Where are the electrons of Ta¹⁴⁺?

The tantalum ion Ta¹⁴⁺ has 59 electrons and a fixed nucleus, with H = Σᵢ(−½∇ᵢ² − 73/rᵢ) + W (continuum, nonrelativistic, atomic units), where W sums 1/rᵢⱼ over 1711 pairs. Let n count the electrons within R of the nucleus. Bound ⟨n⟩ in an exact ground state, of energy E, for R = 0.028, 0.098, 0.28, 0.54 and 0.99 bohr.

Bounds are rounded outwards (lower ones down, upper ones up). The gap and percentages come from the printed numbers.

The Hartree–Fock determinant [Kr] 4d¹⁰ 4f¹³ ²F° gives E ≤ −14735. So for any number t, a lower bound L on H + tn gives, in the ground state, t⟨n⟩ ≥ L − E ≥ L + 14735. Smearing the 59 electrons to Gaussians of width s lowers their repulsion, and their difference from a screening charge (charges q shaped like exp(−r²/a²)) has a positive Coulomb energy. Dropping that square gives Onsager's inequality W ≥ Σᵢu(rᵢ) − D, with u(r) = maxₛ[Σq erf(r/√(a² + s²))/r − 1/(√(2π)s)] and D = ΣΣqq′/√(π(a² + a′²)). That leaves independent electrons, whose lowest levels we add up. At t = 0, (q, a) = (1.8, 0.02), (5.9, 0.059), (16.5, 0.15), (34.6, 0.44) gives D ≤ 5269.03 (the unrounded sum of self-energies near 64.6, 235, 724, 1085 and cross terms near 192, 221, 160, 681, 519, 1386). At a few radii, with one term for each Gaussian and the smeared electron's self-energy last, adding the terms as rounded:

r | best s | u(r) | screened charge 73 − ru
0.01 | 0.014 | 79 + 109 + 123 + 89 − 28 = 372 | 69.3
0.02 | 0.016 | 66 + 105 + 123 + 89 − 25 = 358 | 65.8
0.05 | 0.025 | 35.0 + 86.2 + 118.2 + 88.2 − 16.0 = 311.6 | 57.4
0.1 | 0.040 | 18.0 + 56.2 + 105.2 + 86.9 − 10.0 = 256.3 | 47.4
0.2 | 0.066 | 9.0 + 29.5 + 75.5 + 82.2 − 6.0 = 190.2 | 35.0
0.5 | 0.15 | 3.60 + 11.80 + 32.97 + 60.33 − 2.66 = 106.04 | 20.0
1 | 0.35 | 1.80 + 5.90 + 16.50 + 34.19 − 1.14 = 57.25 | 15.8

Lower bounds on the filled levels of −½∇² − 73/r + u are 1s² −2309.09, 2s² −390.58, 2p⁶ −376.02, 3s² −98.05, 3p⁶ −91.04, 3d¹⁰ −77.58, 4s² −28.36, 4p⁶ −25.36, 4d¹⁰ −19.80, 4f¹³ −12.42, so E ≥ −9741.94 − 5269.03 ≥ −15011. That gap, 276 or 1.9% of the upper bound's size, gets divided by t, so t can't be small, while a large t distorts the atom.

The term tn is a barrier of radius R for t > 0, which bounds the count from below, and a well for t < 0, which bounds it from above. The screening is refitted each time. The table has the best t tried from a round series, and, if that gives information, a smaller and a larger one.

R | t | L | count
0.028 | 500 | −14045 | ≥ 1.3
0.028 | 1000 | −13169 | ≥ 1.5
0.028 | 2000 | −11733 | ≥ 1.5
0.028 | −500 | −16078 | ≤ 2.7
0.028 | −1000 | −17262 | ≤ 2.6
0.028 | −2000 | −20137 | ≤ 2.8
0.098 | 100 | −14044 | ≥ 6.9
0.098 | 200 | −13166 | ≥ 7.8
0.098 | 500 | −11234 | ≥ 7.0
0.098 | −100 | −16077 | ≤ 13.5
0.098 | −200 | −17262 | ≤ 12.7
0.098 | −500 | −21664 | ≤ 13.9
0.28 | 30 | −14183 | ≥ 18.4
0.28 | 70 | −13171 | ≥ 22.3
0.28 | 150 | −11711 | ≥ 20.1
0.28 | −30 | −15908 | ≤ 39.1
0.28 | −70 | −17269 | ≤ 36.2
0.28 | −150 | −20575 | ≤ 39.0
0.54 | 20 | −14172 | ≥ 28.1
0.54 | 50 | −13181 | ≥ 31.0
0.54 | 100 | −11728 | ≥ 30.0
0.54 | −50 | −17679 | ≤ 58.9
0.54 | −100 | −20546 | ≤ 58.2
0.54 | −200 | −26375 | ≤ 58.2
0.99 | 15 | −14207 | ≥ 35.2
0.99 | 30 | −13528 | ≥ 40.2
0.99 | 70 | −12241 | ≥ 35.6
0.99 | −700 | −56294 | ≤ 59.4 (no information)

For the barrier of height 1000 and radius 0.028, (q, a) = (1.5, 0.022), (6.6, 0.064), (16.4, 0.16), (34.2, 0.44) gives D ≤ 5145.14 and, per electron, the lower bounds 1s² −1615.20, 2p⁶ −347.14, 2s² −339.01, 3s² −87.58, 3p⁶ −84.30, 3d¹⁰ −79.14, 4s² −25.88, 4p⁶ −23.79, 4d¹⁰ −20.11, 4f¹³ −12.61, so H + tn ≥ −8023.15 − 5145.14 ≥ −13169. Hence ⟨n⟩ ≥ (−13169 + 14735)/1000 ≥ 1.5.

For the well of depth 1000 and radius 0.028, (q, a) = (2, 0.019), (5.9, 0.052), (16.9, 0.15), (33.9, 0.44) gives D ≤ 5427.81 and, per electron, the lower bounds 1s² −3096.00, 2p⁶ −435.88, 2s² −424.89, 3s² −104.69, 3p⁶ −103.80, 3d¹⁰ −75.84, 4s² −30.07, 4p⁶ −28.49, 4d¹⁰ −19.55, 4f¹³ −12.29, so H + tn ≥ −11833.99 − 5427.81 ≥ −17262. Hence ⟨n⟩ ≤ (−17262 + 14735)/(−1000) ≤ 2.6.

Taking the best rows, and that the count lies between 0 and 59:

R | subshells with ⟨r⟩ < R | determinant's count | certified count | enclosed charge 73 − ⟨n⟩
0.028 | 1s | 2.0 | 1.5 to 2.6 | 70.4 to 71.5
0.098 | 1s 2s 2p | 10.0 | 7.8 to 12.7 | 60.3 to 65.2
0.28 | 1s 2s 2p 3s 3p 3d | 28.1 | 22.3 to 36.2 | 36.8 to 50.7
0.54 | 1s 2s 2p 3s 3p 3d 4s 4p 4d | 45.7 | 31.0 to 58.2 | 14.8 to 42.0
0.99 | 1s 2s 2p 3s 3p 3d 4s 4p 4d 4f | 58.0 | 40.2 to 59.0 | 14.0 to 32.8

The intervals span 55%, 49%, 49%, 60% and 32% of the determinant's counts. On average at most 18.8 electrons lie beyond 0.99 bohr.